Exactly solvable pieces for the spin-3/2 Heisenberg model on the breathing pyrochlore lattice, J = (−2/3, 1)

Spins 3/2 sit on the infinite breathing pyrochlore lattice. Its 3D cell has four sites (A1 to A4), and A2(0,0,1) is A2 shifted by (0,0,1) cells. Each cell's twelve bonds form two symmetry classes:
class 1, J₁ = −2/3: A1–A2, A1–A3, A1–A4, A2–A3, A2–A4, A3–A4 (making tetrahedra)
class 2, J₂ = 1: A1–A2(0,0,1), A1–A3(0,−1,0), A1–A4(−1,0,0), A2–A3(0,−1,−1), A2–A4(−1,0,−1), A3–A4(−1,1,0) (making tetrahedra)
H = Σ J Sᵢ·Sⱼ counts each bond once, with ħ = 1. Bound the ground-state energy per site, e.

Decimal bounds are rounded outwards (lower ones down, upper ones up). Gaps and percentages come from the printed numbers.

Let cₖ be the mean of ⟨S·S⟩ over class k. The classes have 3/2 and 3/2 bonds per site, so e = −c₁ + (3/2)c₂. An operator inequality on a small piece, averaged over its symmetry copies, constrains c₁ and c₂ in any state. Minimizing e under such constraints gives a lower bound. A piece's sites are numbered as listed, and a sum of spins shares its letter with its quantum number.

Single bonds allow −15/4 ≤ c₁, c₂ ≤ 9/4, so e ≥ −63/8, with the optimum c = (9/4, −15/4).

Stars.
(a) On the three-arm star {A1, A2(0,0,1), A3(0,−1,0), A4(−1,0,0)}, K = S₂+S₃+S₄ and T = S₁+K give S₁·K = (1/2)T(T+1) − (1/2)K(K+1) − 15/8, with minimum −33/4 at (K, T) = (9/2, 3) (next −27/4 at (7/2, 2), then −21/4 at (5/2, 1)). Its three bonds of class 2 give 3c₂ ≥ −33/4, which the last optimum's −45/4 violates.
By c₁ ≤ 9/4 and (a), e = (−c₁) + (1/2)(3c₂) ≥ −9/4 − 33/8 = −51/8, now at c = (9/4, −11/4).

Simplices.
(b) On the tetrahedron {A1, A2(0,0,1), A3(0,−1,0), A4(−1,0,0)}, T = S₁+S₂+S₃+S₄ gives S₁·S₂ + S₁·S₃ + S₁·S₄ + S₂·S₃ + S₂·S₄ + S₃·S₄ = (1/2)T(T+1) − 15/2, with minimum −15/2 at T = 0 (next −13/2 at 1, then −9/2 at 2). Its six bonds of class 2 give 6c₂ ≥ −15/2, which the last optimum's −33/2 violates.
By c₁ ≤ 9/4 and (b), e = (−c₁) + (1/4)(6c₂) ≥ −9/4 − 15/8 = −33/8, now at c = (9/4, −5/4).

Complete multipartite pieces.
(c) On the square {A1, A2(0,0,1), A3(0,−1,0), A4(−1,0,0)} (opposite corners first), K = S₁+S₂, L = S₃+S₄ and T = K+L give K·L = (1/2)T(T+1) − (1/2)L(L+1) − (1/2)K(K+1), with minimum −12 at (K, L, T) = (3, 3, 0) (next −11 at (3, 3, 1)). Its four bonds of class 2 give 4c₂ ≥ −12, which the last optimum's −5 satisfies.
They gain nothing, as c = (9/4, −5/4) still satisfies both inequalities kept for these pieces. The other is 4c₁ ≥ −12, from equal weights on the square {A1, A2, A3, A4} (opposite corners first).

Pieces with weighted inner bonds gain nothing, as c = (9/4, −5/4) still satisfies all 82 inequalities kept for these pieces, which aren't listed here.

Trial states give upper bounds.
Put the whole cell up, reversing with each step along the second or third axis. Then 0 of 6 and 4 of 6 bonds are antiparallel, so c = (9/4, −3/4) and e ≤ −27/8 = −3.375.
On each antiparallel bond, with i up and j down, now apply exp(−2iθ SˣᵢSʸⱼ), and write s = sin θ, u = cos θ. These gates commute, and a partner of spin S shortens a site's mean spin by u^(2S). Summing 2S over a site's partners gives m = 6. With g = uᵐ⁻¹, a gated bond's ⟨S·S⟩ is multiplied by gᵢgⱼ + s(gᵢ + gⱼ), and any other's by u^(2S) for each partner that its ends don't share:
  c₁ = (9/4)u¹²
  c₂ = 3/4 − (3/2)u¹⁰ − 3su⁵
At s = 0.09, c ≈ (2.1428, −0.9548) and e ≤ −3.5750.

Each row keeps the pieces above it, except in the last column. Gaps run from the exact fractions above to the −3.5750 of the gated state, relative to its magnitude.
pieces added | inequalities kept for these pieces (the strongest for each left side) | e ≥ | gap | e ≥ from these and single bonds
single bonds | 4 | −7.8750 | 120% | −7.8750
stars | 7 | −6.3750 | 78% | −6.3750
simplices | 2 | −4.1250 | 15% | −4.1250
complete multipartite pieces | 2 | −4.1250 | 15% | −6.7500
pieces with weighted inner bonds | 82 | −4.1250 | 15% | −4.1250
The last column also rests on:
  24c₂ ≥ −30, from weights 5 (2–3, 2–4, 3–4) and 3 (1–2, 1–3, 1–4) on the tetrahedron {A1, A2(0,0,1), A3(0,−1,0), A4(−1,0,0)}
  for complete multipartite pieces, e = (−c₁) + (3/8)(4c₂) ≥ −9/4 − 9/2 = −27/4
  for pieces with weighted inner bonds, e = (−c₁) + (1/16)(24c₂) ≥ −9/4 − 15/8 = −33/8
Of the inequalities kept in all rows together, 88 aren't printed above, as no bound in the table needs them.

So −4.1250 ≤ e ≤ −3.5750. The gated state leaves slack 0.1072 in c₁ ≤ 9/4 and 1.7712 in (b). Multiplied by 1 and 1/4, that is 19% and 81% of the gap of 0.5500. With e ≤ −3.5750, single bonds and the lettered inequalities force c₁ ≥ 1.700; −1.250 ≤ c₂ ≤ −0.883.